Searching for the best lower bound from a fixed number of operators: two C–C σ bonds and one lone pair of azetidine

Azetidine (C₃H₇N, SMILES C1CNC1, with its heavy atoms numbered from the left). Bond lengths in Å: C1–C2, C1–C4 1.53. We keep 6 electrons in 5 localized RHF/6-31G orbitals, and freeze the other 26. Filled in the mean field: 1 = σ(C1–C2), 2 = σ(C1–C4), 3 = sp(N). Empty: 4 = σ*(C1–C2), 5 = σ*(C1–C4).

Let a_p and b_p remove an up and a down electron from orbital p, and E_pq = a_p†a_q + b_p†b_q. Then H = Σ h_pq E_pq + ½ Σ (pq|rs) (E_pq E_rs − δ_qr E_ps) is defined by these rounded integrals, with h_pq = h_qp and (pq|rs) = (qp|rs) = (rs|pq). Any others are set to zero. That can drop small repulsion integrals, apart from their mean field, which we add to h. With that and the rounding, this H is only a model of the active space. Energies are in millihartree.
h11 = −2706, h22 = −2706, h33 = −2244, h44 = −1827, h55 = −1827, h12 = −225, h13 = 24, h14 = −99, h15 = −80, h23 = 24, h24 = −80, h25 = −99, h34 = −4, h35 = −4, h45 = −12
(11|11) = 676, (11|22) = 407, (11|33) = 269, (11|44) = 616, (11|55) = 410, (22|22) = 676, (22|33) = 269, (22|44) = 410, (22|55) = 616, (33|33) = 719, (33|44) = 267, (33|55) = 267, (44|44) = 609, (44|55) = 417, (55|55) = 609
(12|12) = 16, (14|14) = 154, (15|15) = 17, (24|24) = 17, (25|25) = 154, (45|45) = 20
(11|12) = 26, (11|13) = −7, (11|14) = −3, (11|15) = 14, (11|23) = −4, (11|24) = 26, (11|25) = 85, (11|34) = 3, (11|45) = 15, (22|12) = 26, (22|13) = −4, (22|14) = 85, (22|15) = 26, (22|23) = −7, (22|24) = 14, (22|25) = −3, (22|35) = 3, (22|45) = 15, (33|12) = 14, (33|13) = 3, (33|14) = −27, (33|15) = 10, (33|23) = 3, (33|24) = 10, (33|25) = −27, (33|34) = −3, (33|35) = −3, (33|45) = 11, (44|12) = 19, (44|13) = −6, (44|15) = 9, (44|23) = −3, (44|24) = 20, (44|25) = 94, (44|34) = 3, (44|45) = 9, (55|12) = 19, (55|13) = −3, (55|14) = 94, (55|15) = 20, (55|23) = −6, (55|24) = 9, (55|35) = 3, (55|45) = 9
(12|14) = 6, (12|15) = 15, (12|24) = 15, (12|25) = 6, (12|45) = 15, (14|15) = 3, (14|24) = −3, (14|25) = 46, (14|34) = −2, (14|45) = −4, (15|24) = 14, (15|25) = −3, (15|45) = 17, (24|25) = 3, (24|45) = 17, (25|35) = −2, (25|45) = −4

E₀ is the lowest energy of this finite-basis H for 6 electrons with total spin 0. ⟨H⟩ is linear in the moments γ_pq = ⟨E_pq⟩ and Γ(pq|rs) = ⟨E_pq E_rs⟩ − δ_qr γ_ps, the spin-free one- and two-electron reduced density matrices (RDMs). As H is real, we can take the state to be real, with γ_pq = γ_qp and Γ(pq|rs) = Γ(rs|pq) = Γ(qp|sr). Minimizing ⟨H⟩ over all values of the moments that meet a chosen set of necessary conditions is a semidefinite program, and gives a lower bound (the variational 2-RDM method, or bootstrap).

Our operators are the excitations E_pq, the triplet excitations M_pq = √6 b_p†a_q, the singlet pairs S_pq = b_q a_p + b_p a_q, the triplet pairs T_pq = √6 a_q a_p, the hole pairs S† and T†, and c_p = √2 a_p and c†. The square roots only clear fractions. Averaging a state over all directions of its spin leaves γ and Γ unchanged, so we always do so, for trial states too. Then γ and Γ determine the averages of our operators' products, through ⟨a_p†a_q⟩ = γ_pq/2, ⟨a_p†b_r†b_s a_q⟩ = [2Γ(pq|rs) + Γ(ps|rq)]/6 and ⟨a_p†a_r†a_s a_q⟩ = [Γ(pq|rs) − Γ(ps|rq)]/6, and the same with a and b exchanged.

The N-representability conditions that we impose are:
- Sum rules, two for the number of electrons and one for the total spin: Σ γ_pp = 6, Σ_r Γ(pq|rr) = 5γ_pq and Σ_r Γ(pr|rq) = −γ_pq.
- The square O†O has ⟨O†O⟩ ≥ 0 for every real combination O of the operators in a chosen basis, so that their moment matrix ⟨A†B⟩ is positive semidefinite. It has a block for each type of operator, and the constant 1 counts as type E. Complete blocks give the P (S, T), Q (S†, T†) and G (E, M) conditions.

For a cubic operator O, the three-body terms cancel in the anticommutator {O†, O} = O†O + OO†, which we take as its square. So ⟨{O†, O}⟩ ≥ 0 is one more condition on the same moments (Erdahl). Cubic operators in the basis get blocks of their own, with entries ⟨{A†, B}⟩. The blocks Ec and Ma hold the products E_pq c_r (spin 1/2) and M_pq a_r (spin 3/2), and if complete they give the T2 condition. Sc and Ta hold S_pq c_r (spin 1/2) and T_pq a_r (spin 3/2), and give T1. Not all are independent, as S_pq c_r + S_qr c_p + S_rp c_q = 0.

This H is small enough to diagonalize, so we do that first. To make a trial state, we take the main kets of the exact lowest state, and optimize and round their amplitudes. This trial state, which we don't normalize, gives an upper bound. In its kets, pq creates the singlet pair a_p†b_q† + a_q†b_p†, and pp creates a_p†b_p†.
ψ = 1000|11 22 33⟩ − 90|11 33 55⟩ − 90|22 33 44⟩ + 13|12 33 45⟩ − 10|12 33 44⟩ − 10|12 33 55⟩ − 10|14 25 33⟩ + 9|33 44 55⟩ − 8|11 33 44⟩ − 8|22 33 55⟩ + 3|11 33 45⟩ + 3|22 33 45⟩ + 2|11 25 33⟩ + 2|14 22 33⟩ + |15 33 44⟩ + |24 33 55⟩
Its energy is U ≈ −9524.395, and its correlation energy, counted from its first ket, is 31. The orbitals hold 1.98, 1.98, 2.00, 0.02 and 0.02 electrons. By the gap we mean U minus the lower bound, and by a gain or loss a rise or fall of the lower bound. We also use E₀ to judge our progress and decide when to stop.

We start with every linear and quadratic operator in the basis. The bound is then −9525.354.

We may add 14 operators, and want the smallest gap. We first choose them greedily. At each step we look for single operators or small groups that would rule out the current minimizer, and shortlist them, mainly by cheap estimates that use ψ. We try each candidate by solving again, and keep the one that raises the bound most per operator. Those that we show or work through are picked afterwards: the winner, and a sample that favours large gains and violations. Choices are made before rounding, and ties or very near ties are broken arbitrarily. Gains, losses and computed bounds follow from the rounded gaps, so a very small gain or loss shows as zero. Moments, matrix entries, weights and other diagnostics are each rounded from unrounded values, so they can disagree in the last digits, or show as zero when small. Numbers are computed in floating point unless they are called proved. Proved bounds are rounded outwards, and the windows between them come from the printed numbers, as do percentages. By the minimizer we mean the optimal moments, taken near their analytic centre if they aren't unique.

The dual solution is a certificate: it writes ⟨H⟩ as the bound plus nonnegative terms, such as weighted squares. A term's slack is its value in ψ, so the slacks add up to the gap and show where the bound, or ψ, falls short. In a tight certificate, an operator's square can therefore have a large weight only if the operator nearly annihilates ψ. A certificate's split into squares isn't unique, so squares that we quote in different places can come from different splits. If a square averages to −v at the minimizer, forcing it up to zero should raise the bound by about kv²/2, where k is its stiffness. A new operator often gains more than that, since it allows other squares too. One extra solve gives the stiffness of every square: 1/k = gᵀ(∇²Φ)⁻¹g, where g is the gradient of that average with respect to the independent moments, and Φ = −μ Σ log det is the interior-point solver's barrier, summed over the blocks and scalar inequalities, at the central path's point with μ = gap/200.

Step 1. The gap is 0.959. We try 23 candidates, and show 10.
(a) The minimizer has Γ(22|55) = 0.0014 (0.0023 in ψ). For A = E15c2,
⟨{A†, A}⟩ = 2γ11 − Γ(11|22) + 2Γ(15|51) + Γ(22|55) = −0.0009
So O = A has ⟨{O†, O}⟩ = −0.00090, against 0.0010 in ψ.
Adding E15c2 would give the enlarged matrix the lowest eigenvalue −0.00095, whose eigenvector's square has stiffness 60000, which suggests a gain of 0.027. It gains 0.009.
(b) The minimizer has Γ(11|55) = 0.0326 (0.0338 in ψ) and γ44 = 0.0190 (0.0182 in ψ). For A = S15c4,
⟨{A†, A}⟩ = 4 − 2γ11 − 2γ44 − 2γ55 + Γ(11|44) + 2Γ(11|55) + 2Γ(15|51) + Γ(44|55) = −0.0014
So O = A has ⟨{O†, O}⟩ = −0.0014, against 0.00009 in ψ.
Adding S15c4 would give eigenvalue −0.0014 and stiffness 57000, so we expect 0.056. It gains 0.019.
(c) The minimizer has Γ(44|44) = 0.0180 (0.0166 in ψ) and Γ(44|55) = 0.0051 (0.0019 in ψ). For A = M41a4, B = M42a5 and C = M52a4,
⟨{A†, A}⟩ = 3γ44 − Γ(11|44) − 2Γ(14|41) − 3Γ(44|44) = 0.0006
⟨{A†, B}⟩ = Γ(12|45) − Γ(15|42) = −0.0008, ⟨{B†, B}⟩ = 3γ44 − 2Γ(22|44) + Γ(22|55) − Γ(24|42) − Γ(25|52) − 2Γ(44|55) − Γ(45|54) = 0.001
⟨{A†, C}⟩ = −2Γ(12|54) − Γ(14|52) = 0.0172, ⟨{B†, C}⟩ = −3Γ(45|45) = −0.013, ⟨{C†, C}⟩ = 3γ55 + Γ(22|44) − 2Γ(22|55) − Γ(24|42) − Γ(25|52) − 2Γ(44|55) − Γ(45|54) = 0.095
So O = A − 0.6B − 0.3C has ⟨{O†, O}⟩ = −0.0045, against 0.0014 in ψ.
Adding M41a4, M42a5 and M52a4 would give eigenvalue −0.0033 and stiffness 140000, so we expect 0.76. They gain 0.476, though none of them helps alone.
Gains from other candidates: E51c4 → 0.008; M12a4, M21a4 and M22a5 → 0.367; M41a5, M42a4 and M52a5 → 0.350; M41a5, M51a4 and M52a5 → 0.476; S24c5 → 0.019; S44c2 and S45c1 → 0.202; S44c2, S45c1 and S55c2 → 0.318.
We keep M41a4, M42a5 and M52a4. Since M52a4 takes an electron from the nearly empty σ*(C1–C2), and its adjoint puts an electron into the nearly full σ(C1–C4), both nearly annihilate ψ, and its square averages to only 0.10 there. The new certificate has M52a4 in the square of M41a4 − 0.61 M42a5 − 0.24 M52a4, with weight 156, and its cross terms with M52a4 supply 74 of the coefficient 92 of Γ(14|52) in ⟨H⟩.

Step 2. The gap is 0.483. We try 41 candidates, and show 11.
Slack in each block or other part of the certificate, leaving out any that rounds to zero: E 0.214, M 0.032, S 0.031, S† 0.018, T† 0.052, Ma 0.136.
Terms with most slack, taking at most one from each block: the square of M41a4 − 0.97 M42a5 − 0.27 M52a4 with weight 96 has 0.13; the square of E14 + 0.95 E22 + 0.94 E55 − 1.18 + … with weight 112 has 0.09; the square of T14† + 0.69 T25† + 0.09 T24† + 0.04 T15† + … with weight 122 has 0.05.
(a) The minimizer has Γ(44|55) = 0.0039 (0.0019 in ψ). For A = M42a5, B = M52a4 and C = M14a5,
⟨{A†, A}⟩ = 3γ44 − 2Γ(22|44) + Γ(22|55) − Γ(24|42) − Γ(25|52) − 2Γ(44|55) − Γ(45|54) = 0.00104
⟨{A†, B}⟩ = −3Γ(45|45) = −0.0100, ⟨{B†, B}⟩ = 3γ55 + Γ(22|44) − 2Γ(22|55) − Γ(24|42) − Γ(25|52) − 2Γ(44|55) − Γ(45|54) = 0.096
⟨{A†, C}⟩ = −3Γ(14|24) = −0.063, ⟨{B†, C}⟩ = 3Γ(15|25) = 0.06, ⟨{C†, C}⟩ = 3γ11 − 2Γ(11|44) − 2Γ(11|55) − Γ(14|41) − Γ(15|51) + Γ(44|55) − Γ(45|54) = 5.89
So O = A + 0.1B + 0.01C has ⟨{O†, O}⟩ = −0.00055, against 0.00051 in ψ.
Adding M14a5 would give eigenvalue −0.00062 and stiffness 290000, so we expect 0.056. It gains 0.072.
(b) The minimizer has γ55 = 0.0191 (0.0182 in ψ) and γ44 = 0.0190 (0.0182 in ψ). For A = S15c4,
⟨{A†, A}⟩ = 4 − 2γ11 − 2γ44 − 2γ55 + Γ(11|44) + 2Γ(11|55) + 2Γ(15|51) + Γ(44|55) = −0.0014
So O = A has ⟨{O†, O}⟩ = −0.0014, against 0.00009 in ψ.
Adding S15c4 would give eigenvalue −0.0014 and stiffness 52000, so we expect 0.051. It gains 0.025.
Gains from other candidates: E51c5, E54c2 and E55c1 → 0.015; M11a5 → 0.012; M21a2 → 0.036; M41a2 → 0.016; M51a4 → 0.006; M51a5 → 0.038; S14c2 and S22c5 → 0.011; S14c5 and S44c2 → 0.080; S15c2 → 0.017.
We keep M14a5, which takes two electrons from σ*(C1–C2) and σ*(C1–C4) and puts one into σ(C1–C2).

Step 3. The gap is 0.411. We try 44 candidates, and show 11.
(a) The minimizer has Γ(55|55) = 0.0179 (0.0166 in ψ) and Γ(44|55) = 0.0038 (0.0019 in ψ). For A = M51a5, B = M42a5 and C = M52a4,
⟨{A†, A}⟩ = 3γ55 − Γ(11|55) − 2Γ(15|51) − 3Γ(55|55) = 0.0069
⟨{A†, B}⟩ = −2Γ(12|45) − Γ(15|42) = 0.0038, ⟨{B†, B}⟩ = 3γ44 − 2Γ(22|44) + Γ(22|55) − Γ(24|42) − Γ(25|52) − 2Γ(44|55) − Γ(45|54) = 0.0013
⟨{A†, C}⟩ = Γ(12|54) − Γ(14|52) = −0.0276, ⟨{B†, C}⟩ = −3Γ(45|45) = −0.010, ⟨{C†, C}⟩ = 3γ55 + Γ(22|44) − 2Γ(22|55) − Γ(24|42) − Γ(25|52) − 2Γ(44|55) − Γ(45|54) = 0.095
So O = A − 0.6B + 0.2C has ⟨{O†, O}⟩ = −0.0020, against 0.00031 in ψ.
Adding M51a5 would give eigenvalue −0.0019 and stiffness 8500, so we expect 0.015. It gains 0.021.
(b) The minimizer has Γ(44|55) = 0.0038 (0.0019 in ψ). For A = M42a5, B = M41a5, C = M52a4 and D = M14a5,
⟨{A†, A}⟩ = 3γ44 − 2Γ(22|44) + Γ(22|55) − Γ(24|42) − Γ(25|52) − 2Γ(44|55) − Γ(45|54) = 0.00126
⟨{A†, B}⟩ = −2Γ(12|44) + Γ(12|55) − Γ(14|42) − Γ(15|52) = 0.0026, ⟨{B†, B}⟩ = 3γ44 − 2Γ(11|44) + Γ(11|55) − Γ(14|41) − Γ(15|51) − 2Γ(44|55) − Γ(45|54) = 0.095
⟨{A†, C}⟩ = −3Γ(45|45) = −0.0096, ⟨{B†, C}⟩ = 0, ⟨{C†, C}⟩ = 3γ55 + Γ(22|44) − 2Γ(22|55) − Γ(24|42) − Γ(25|52) − 2Γ(44|55) − Γ(45|54) = 0.095
⟨{A†, D}⟩ = −3Γ(14|24) = −0.049, ⟨{B†, D}⟩ = −3Γ(14|14) = 0.54, ⟨{C†, D}⟩ = 3Γ(15|25) = 0.08, ⟨{D†, D}⟩ = 3γ11 − 2Γ(11|44) − 2Γ(11|55) − Γ(14|41) − Γ(15|51) + Γ(44|55) − Γ(45|54) = 5.89
So O = A − 0.1B + 0.1C + 0.02D has ⟨{O†, O}⟩ = −0.00072, against 0.000054 in ψ.
Adding M41a5 would give eigenvalue −0.0011 and stiffness 160000, so we expect 0.10. It gains 0.115.
Gains from other candidates: E51c5 and E55c1 → 0.002; M21a4 → 0.011; M22a5 → 0.011; M24a5 → 0.009; M42a4 → 0.050; M52a5 → 0.061; S14c5 and S44c2 → 0.058; S14c5 and S45c1 → 0.015; S15c4 → 0.015.
We keep M41a5, which takes two electrons from σ(C1–C2) and σ*(C1–C4) and puts one into σ*(C1–C2). Since M41a5 takes an electron from the nearly empty σ*(C1–C4), and its adjoint puts an electron into the nearly full σ(C1–C2), both nearly annihilate ψ, and its square averages to only 0.10 there. The new certificate has M41a5 in the square of M42a5 − 0.44 M41a4 + 0.16 M52a4 − 0.09 M41a5 + …, with weight 158, and its cross terms with M41a5 supply 12 of the coefficient 30 of Γ(11|45) in ⟨H⟩.

Step 4. The gap is 0.296. We try 46 candidates, and show 9.
Slack by part: E 0.164, M 0.023, S 0.034, S† 0.018, T† 0.041, Ma 0.016.
Terms with most slack: the square of E25 − 0.61 E14 − 0.37 E55 − 0.37 E22 + … with weight 227 has 0.08; the square of T14† + 0.73 T25† + 0.11 T24† + 0.07 T15† + … with weight 86 has 0.032.
(a) The minimizer has Γ(44|55) = 0.0044 (0.0019 in ψ) and Γ(55|55) = 0.0172 (0.0166 in ψ). For A = M54a5 and B = M12a5,
⟨{A†, A}⟩ = 3γ55 − Γ(44|55) − 2Γ(45|54) − 3Γ(55|55) = 0.0002
⟨{A†, B}⟩ = −Γ(12|45) − 2Γ(15|42) = 0.0024, ⟨{B†, B}⟩ = 3γ11 − 2Γ(11|22) − 2Γ(11|55) − Γ(12|21) − Γ(15|51) + Γ(22|55) − Γ(25|52) = 0.0011
So O = A − 0.8B has ⟨{O†, O}⟩ = −0.0029, against 0.00026 in ψ.
Adding M12a5 and M54a5 would give eigenvalue −0.0024 and stiffness 24000, so we expect 0.069. They gain 0.060, and separately they gain 0.010 and 0.009.
(b) The minimizer has Γ(44|44) = 0.0172 (0.0166 in ψ) and Γ(12|54) = −0.0142 (−0.0130 in ψ; coefficient 30 in ⟨H⟩). For A = M41a4, B = M52a4 and C = M12a4,
⟨{A†, A}⟩ = 3γ44 − Γ(11|44) − 2Γ(14|41) − 3Γ(44|44) = 0.00257
⟨{A†, B}⟩ = −2Γ(12|54) − Γ(14|52) = 0.01539, ⟨{B†, B}⟩ = 3γ55 + Γ(22|44) − 2Γ(22|55) − Γ(24|42) − Γ(25|52) − 2Γ(44|55) − Γ(45|54) = 0.0929
⟨{A†, C}⟩ = −3Γ(12|14) = 0.0044, ⟨{B†, C}⟩ = 3γ15 − Γ(12|25) − Γ(14|45) − 2Γ(15|22) − 2Γ(15|44) = −0.001, ⟨{C†, C}⟩ = 3γ11 − 2Γ(11|22) − 2Γ(11|44) − Γ(12|21) − Γ(14|41) + Γ(22|44) − Γ(24|42) = 0.09
So O = A − 0.17B − 0.05C has ⟨{O†, O}⟩ = −0.00021, against 0.00027 in ψ.
Adding M12a4 would give eigenvalue −0.00028 and stiffness 230000, so we expect 0.009. It gains 0.022.
Gains from other candidates: E15c2 → 0.002; M11a2 → 0.026; M21a2 → 0.028; M42a4 → 0.028; M51a4 → 0.002; M52a5 → 0.024; S15c4 → 0.015.
We keep M12a5 and M54a5.

Step 5. The gap is 0.236. We try 46 candidates, and show 12.
(a) The minimizer has Γ(12|15) = −0.0004 (0.0000 in ψ; coefficient 30 in ⟨H⟩). For A = M21a2, B = M12a5 and C = M52a4,
⟨{A†, A}⟩ = 3γ22 − Γ(11|22) − 2Γ(12|21) − 3Γ(22|22) = 0.0015
⟨{A†, B}⟩ = 3Γ(12|15) = −0.00109, ⟨{B†, B}⟩ = 3γ11 − 2Γ(11|22) − 2Γ(11|55) − Γ(12|21) − Γ(15|51) + Γ(22|55) − Γ(25|52) = 0.0011
⟨{A†, C}⟩ = Γ(12|54) + 2Γ(14|52) = 0.0114, ⟨{B†, C}⟩ = −3Γ(15|45) = 0.0001, ⟨{C†, C}⟩ = 3γ55 + Γ(22|44) − 2Γ(22|55) − Γ(24|42) − Γ(25|52) − 2Γ(44|55) − Γ(45|54) = 0.09
So O = A + 0.7B − 0.1C has ⟨{O†, O}⟩ = −0.00088, against 0.00058 in ψ.
Adding M21a2 would give eigenvalue −0.00091 and stiffness 21000, so we expect 0.009. It gains 0.017.
(b) The minimizer has Γ(55|55) = 0.0170 (0.0166 in ψ) and Γ(12|15) = −0.0004 (0.0000 in ψ; coefficient 30 in ⟨H⟩). For A = M51a5, B = M12a5 and C = M52a4,
⟨{A†, A}⟩ = 3γ55 − Γ(11|55) − 2Γ(15|51) − 3Γ(55|55) = 0.0068
⟨{A†, B}⟩ = −3Γ(12|15) = 0.0011, ⟨{B†, B}⟩ = 3γ11 − 2Γ(11|22) − 2Γ(11|55) − Γ(12|21) − Γ(15|51) + Γ(22|55) − Γ(25|52) = 0.0011
⟨{A†, C}⟩ = Γ(12|54) − Γ(14|52) = −0.0269, ⟨{B†, C}⟩ = −3Γ(15|45) = 0.0001, ⟨{C†, C}⟩ = 3γ55 + Γ(22|44) − 2Γ(22|55) − Γ(24|42) − Γ(25|52) − 2Γ(44|55) − Γ(45|54) = 0.094
So O = A − 0.5B + 0.3C has ⟨{O†, O}⟩ = −0.0017, against 0.00048 in ψ.
Adding M51a5 would give eigenvalue −0.0016 and stiffness 8200, so we expect 0.010. It gains 0.021.
(c) The minimizer has γ44 = 0.0190 (0.0182 in ψ) and γ55 = 0.0186 (0.0182 in ψ). For A = S25c4 and B = S55c1,
⟨{A†, A}⟩ = 4 − 2γ22 − 2γ44 − 2γ55 + Γ(22|44) + 2Γ(22|55) + 2Γ(25|52) + Γ(44|55) = 0.00476
⟨{A†, B}⟩ = 2Γ(14|52) = 0.0255, ⟨{B†, B}⟩ = 8 − 4γ11 − 8γ55 + 4Γ(11|55) + 4Γ(55|55) = 0.125
So O = A − 0.2B has ⟨{O†, O}⟩ = −0.00044, against 0.000061 in ψ.
Adding S25c4 and S55c1 would give eigenvalue −0.00042 and stiffness 260000, so we expect 0.023. They gain 0.025, though neither helps alone.
Gains from other candidates: M11a2 → 0.009; M13a4 → 0.014; M21a5 → 0.009; M24a5 → 0.003; M32a3 → 0.003; M41a3 → 0.013; M52a5 → 0.018; S14c5 and S44c2 → 0.026; S15c4, S44c2 and S45c1 → 0.027.
We keep M51a5, which takes two electrons from σ(C1–C2) and σ*(C1–C4) and puts one into σ*(C1–C4). The new certificate has M51a5 in the square of M42a5 − 0.51 M41a4 − 0.23 M12a5 + 0.2 M52a4 + 0.15 M51a5 + …, with weight 150, and its cross terms with M51a5 supply 9.1 of the coefficient 30 of Γ(12|54) in ⟨H⟩.

In tables, O combines the new operators, and perhaps some already in the basis, so that its square has a negative average at the minimizer.

Steps 6 to 11, showing only what we keep:
step | gap | add | O | ⟨{O†, O}⟩ | in ψ | gain
6 | 0.215 | M11a2 | M11a2 + 0.1 M41a5 | −0.00081 | 0.000049 | 0.025
7 | 0.190 | M21a5 | M54a5 − 0.9 M11a2 + 0.14 M21a5 − 0.1 M41a5 | −0.00039 | 0.00012 | 0.024
8 | 0.166 | M22a4 | M12a5 − 0.3 M22a4 − 0.02 M41a5 | −0.00016 | 0.000038 | 0.019
9 | 0.147 | M34a5 | M54a5 + 0.12 M21a5 − 0.005 M34a5 | −0.00012 | 0.00018 | 0.008
10 | 0.139 | M24a5 | M54a5 + 0.2 M22a4 + 0.17 M21a5 − 0.03 M52a4 − 0.006 M24a5 − 0.003 M34a5 | −0.000072 | 0.00014 | 0.009
11 | 0.130 | M51a4 | M51a4 + 0.8 M54a5 + 0.1 M21a5 + 0.1 M41a5 − 0.1 M52a4 − 0.02 M24a5 | −0.0011 | 0.00002 | 0.016

With 14 operators added, the bound is −9524.509 and the gap is 0.114.

Later choices can make earlier ones redundant, so we next try swaps. We take out each of the added operators in turn, try up to 20 likely others in its place, and list the best of them. For up to seven rounds we make the best swap, unless it gains very little. After the first round, a table may show only the best swap and a random sample of the others.

Swap 1. The gap is 0.114.
Terms with most slack: the square of E14 + 0.78 E25 + 0.34 E44 − 0.9 + … with weight 241 has 0.036; the square of M25 − 0.28 M14 − 0.09 M44 − 0.09 M52 + … with weight 124 has 0.013; the square of M12a5 − 0.93 M54a5 + 0.6 M11a2 − 0.46 M22a4 + … with weight 69 has 0.010.
take out | gap without it | put in | gap then
M11a2 | 0.149 | M11a4 | 0.119
M12a5 | 0.156 | M51a3 | 0.136
M14a5 | 0.212 | M52a5 | 0.155
M21a5 | 0.147 | M21a4 | 0.126
M22a4 | 0.130 | M51a3 | 0.118
M24a5 | 0.134 | M11a5 | 0.127
M34a5 | 0.121 | M23a4 | 0.110
M41a4 | 0.218 | M31a3 | 0.138
M41a5 | 0.147 | M52a5 | 0.124
M42a5 | 0.215 | M52a5 | 0.156
M51a4 | 0.130 | M21a2 | 0.120
M51a5 | 0.181 | M52a5 | 0.139
M52a4 | 0.336 | M42a4 | 0.169
M54a5 | 0.141 | M52a5 | 0.124
We swap M34a5 for M23a4.

Swap 2. The gap is 0.110.
take out | gap without it | put in | gap then
M22a4 | 0.122 | M21a2 | 0.108
M24a5 | 0.135 | M11a5 | 0.129
M51a4 | 0.130 | M21a2 | 0.120
M52a4 | 0.336 | M42a4 | 0.164
M54a5 | 0.131 | M11a4 | 0.118
Without M22a4, the minimizer has Γ(14|52) = 0.0125 (0.0118 in ψ; coefficient 92 in ⟨H⟩). For A = M21a2 and B = M52a4,
⟨{A†, A}⟩ = 3γ22 − Γ(11|22) − 2Γ(12|21) − 3Γ(22|22) = 0.00120
⟨{A†, B}⟩ = Γ(12|54) + 2Γ(14|52) = 0.01146, ⟨{B†, B}⟩ = 3γ55 + Γ(22|44) − 2Γ(22|55) − Γ(24|42) − Γ(25|52) − 2Γ(44|55) − Γ(45|54) = 0.098
So O = A − 0.12B has ⟨{O†, O}⟩ = −0.00014, against 0.000049 in ψ.
We swap M22a4 for M21a2.

Swap 3. The gap is 0.108.
Slack by part: E 0.050, M 0.016, S 0.007, S† 0.008, T† 0.002, Ma 0.025.
take out | gap without it | put in | gap then
M11a2 | 0.143 | M33a4 | 0.115
M12a5 | 0.136 | M21a4 | 0.117
M14a5 | 0.193 | M52a5 | 0.145
M21a2 | 0.122 | M31a3 | 0.108
M21a5 | 0.126 | M21a4 | 0.111
M23a4 | 0.123 | M51a3 | 0.109
M24a5 | 0.144 | M22a4 | 0.129
M41a4 | 0.183 | M31a3 | 0.108
M41a5 | 0.137 | M52a5 | 0.112
M42a5 | 0.210 | M52a5 | 0.155
M51a4 | 0.139 | M22a4 | 0.120
M51a5 | 0.158 | M31a3 | 0.108
M52a4 | 0.506 | M42a4 | 0.150
M54a5 | 0.124 | M21a4 | 0.112
These swaps would gain very little, if anything, so we stop.

A greedy search favours the blocks that it has already opened. So for each block that lacks more than 5 operators at the start, we also try filling it first, and using the others only once it stops gaining. In both stages we undo any last steps that gain little per operator. These are the operators picked, with the gap after each:
Block Ec first: E12c2, E42c5, E45c2 and E54c2 → 0.594; E52c4 → 0.505; E14c5 → 0.461; E41c5 → 0.407; E25c5 → 0.349; E15c4 → 0.325; E45c1 → 0.298; E41c4 and E44c1 → 0.254; E22c5 → 0.232; E51c5 → 0.219.
Block Ma first: we end with the same operators as the greedy search.
Block Sc first: S15c4, S44c2, S45c1 and S55c2 → 0.429; S22c1 → 0.370; S55c1 → 0.235; S22c4 → 0.203; S24c1 → 0.176; S55c4 → 0.153; S44c1 → 0.138; S11c2 → 0.122; S11c4 → 0.105; S25c4 → 0.089; S15c2 → 0.084.
Block Ta first: we find no operator or small group in it that is worth adding.
We also try a beam search, with a tighter shortlist. It extends each basis by only its most promising candidates, and keeps the best four such bases of each size, counting those with equal gaps as one. It picks these, with the gap after each: S15c4, S44c2, S45c1 and S55c2 → 0.429; S22c1 → 0.370; S55c1 → 0.235; S55c4 → 0.205; S24c1 → 0.155; S11c2 → 0.145; S44c1 → 0.130; S25c4 → 0.113; S11c4 → 0.099; S25c1 → 0.088; S44c5 → 0.080.

We can also work downwards, by completing blocks and then repeatedly dropping the new operators that the certificate needs least, until few enough are left:
blocks completed | new operators | gap with them all | left after pruning | gap
Ec | 125 | 0.021 | E11c4, E11c5, E12c5, E14c2, E15c1, E24c2, E25c1, E25c2, E33c5, E41c1, E41c2, E52c1, E55c4, E55c5 | 0.480
Ma | 50 | 0.052 | M11a2, M11a5, M12a4, M12a5, M21a2, M21a4, M21a5, M22a4, M41a2, M41a4, M44a5, M51a2, M52a5, M54a5 | 0.092
Sc | 50 | 0.052 | S11c2, S11c5, S12c4, S12c5, S14c2, S15c4, S22c1, S22c4, S24c5, S25c1, S44c1, S44c5, S55c2, S55c4 | 0.092

The best choice that we kept is S11c2, S11c4, S15c4, S22c1, S24c1, S25c1, S25c4, S44c1, S44c2, S44c5, S45c1, S55c1, S55c2 and S55c4, with a gap of 0.080 against the greedy 0.114. It has 0 operators in common with the greedy choice.

Completing every cubic block would leave a gap of 0.021.

The sum-of-squares certificate for the conditions that we chose, rounded to rational numbers and verified in exact arithmetic, proves E₀ ≥ −9524.475. These are some of its main squares:
weight | operator | slack
237 | E14 + 0.64 E25 + 0.37 E55 − 1.31 + … | 0.027
123 | M14 + 0.12 M25 − 0.09 M41 − 0.08 M55 + … | 0.007
102 | M25 + 0.1 M44 + 0.09 M24 − 0.09 M52 + … | 0.006
185 | S25c4 + 0.36 S44c1 − 0.22 S55c1 + 0.07 S25c1 + … | 0.003
164 | S45c1 + 0.44 S55c2 + 0.31 S15c4 + 0.17 S44c2 + … | 0.002
71 | S55c2 + 0.87 S44c1 + 0.3 S11c4 + 0.12 S24c1 + … | 0.003
To see why M14 and M41 go together, note that M14|22 33 44⟩ = −M41|11 22 33⟩. These kets have amplitudes −90 and 1000 in ψ, so they cancel in M14 − 0.09 M41. Its square averages to 0.0017 in ψ, against 0.050 for M14 alone.
Note that M25|11 33 55⟩ = −M52|11 22 33⟩. These kets have amplitudes −90 and 1000 in ψ, so they cancel in M25 − 0.09 M52. Its square averages to 0.0017 in ψ, against 0.050 for M25 alone.

With the trial state, we have proved −9524.475 ≤ E₀ ≤ −9524.394, a window of 0.081, or 0.26% of ψ's correlation energy. Our earlier diagonalization gave E₀ ≈ −9524.415, so the lower bound is off by 0.060 and the upper by 0.021.